Gap of an Ising-like XXZ ferromagnet on the Shastry–Sutherland lattice

Spins ½ sit on the Shastry–Sutherland lattice (each site has 4 axial bonds and 1 diagonal bond). H sums a term h over the bonds: P + 3Q, where P projects on |↑↑⟩ − |↓↓⟩ and Q on the singlet. Bound the least nonzero level Δ in the limit of large tori.

All bounds are rounded outwards (lower ones down, upper ones up). The percentage width comes from the printed bounds.

In Pauli matrices, h = 1 − XX′ − (1/2)YY′ − (1/2)ZZ′. The two uniform products of |↑⟩ ± |↓⟩ have zero energy, and overlap by 0 per site.

Upper bounds. Call one ground state's spin 0 and the orthogonal spin 1. Then h gives 01 the energy 2, with amplitude −1 for 01 ↔ 10. Waves of a few flips become orthogonal to both ground states on large tori. One flip spread evenly over all sites costs 5 × 1 = 5.

Lower bounds come from H² ≥ γH. In H², products of disjoint bonds are ≥ 0, and adjacent ones obey {h,h′} ≥ −c(h + h′), with c set by the worse parity sector of three spins:
on ↑↑↑, ↓↓↑, ↓↑↓, ↑↓↓: h + h′ = [[2,−1,0,−1], [−1,4,−3,0], [0,−3,6,−3], [−1,0,−3,4]]/2, {h,h′} = [[1,−2,3,−2], [−2,3,−6,5], [3,−6,9,−6], [−2,5,−6,3]]/2, c = 1/2
Also h ≤ h² ≤ 3h. So each bond is left with γ = 1 − 8 × 1/2 ≈ −3.0, which proves nothing.

Knabe's argument squares the star of bonds at each site, which counts each adjacent pair once and each h² twice. The star of 5 has gap 6 − √21 ≥ 1.417. Then each bond is left with γ = 1.417 + 1.417 − 3 ≈ −0.17, which proves nothing.
The triangles of bonds have gap 2. Square each instead, correct the count of h², and pay c for the adjacent pairs left over. Then the axial bonds, which tie with the others, are left with γ = 1 × 2 − 6 × 1/2 ≈ −1.0, which proves nothing.

A semidefinite program instead splits H² − γH, sharing out its nearby products and each P and Q among clusters so that every cluster's operator is ≥ 0:
clusters added | shapes so far | unknown weights | Δ ≥ | seconds
three connected sites | 4 | 12 | 1.78 | 0.04
a site with its neighbours and all their mutual bonds | 5 | 38 | 3.25 | 0.09
loops of 3 and 4 sites | 6 | 42 | 4.57 | 0.2
all connected sets of 4 | 20 | 171 | 4.986 | 0.4
all connected sets of 5 | 72 | 1005 | 4.99997 | 3
Without the products of disjoint bonds, the last row would give 3.05.

So 4.99997 ≤ Δ ≤ 5, a width of under 0.001% of the upper bound.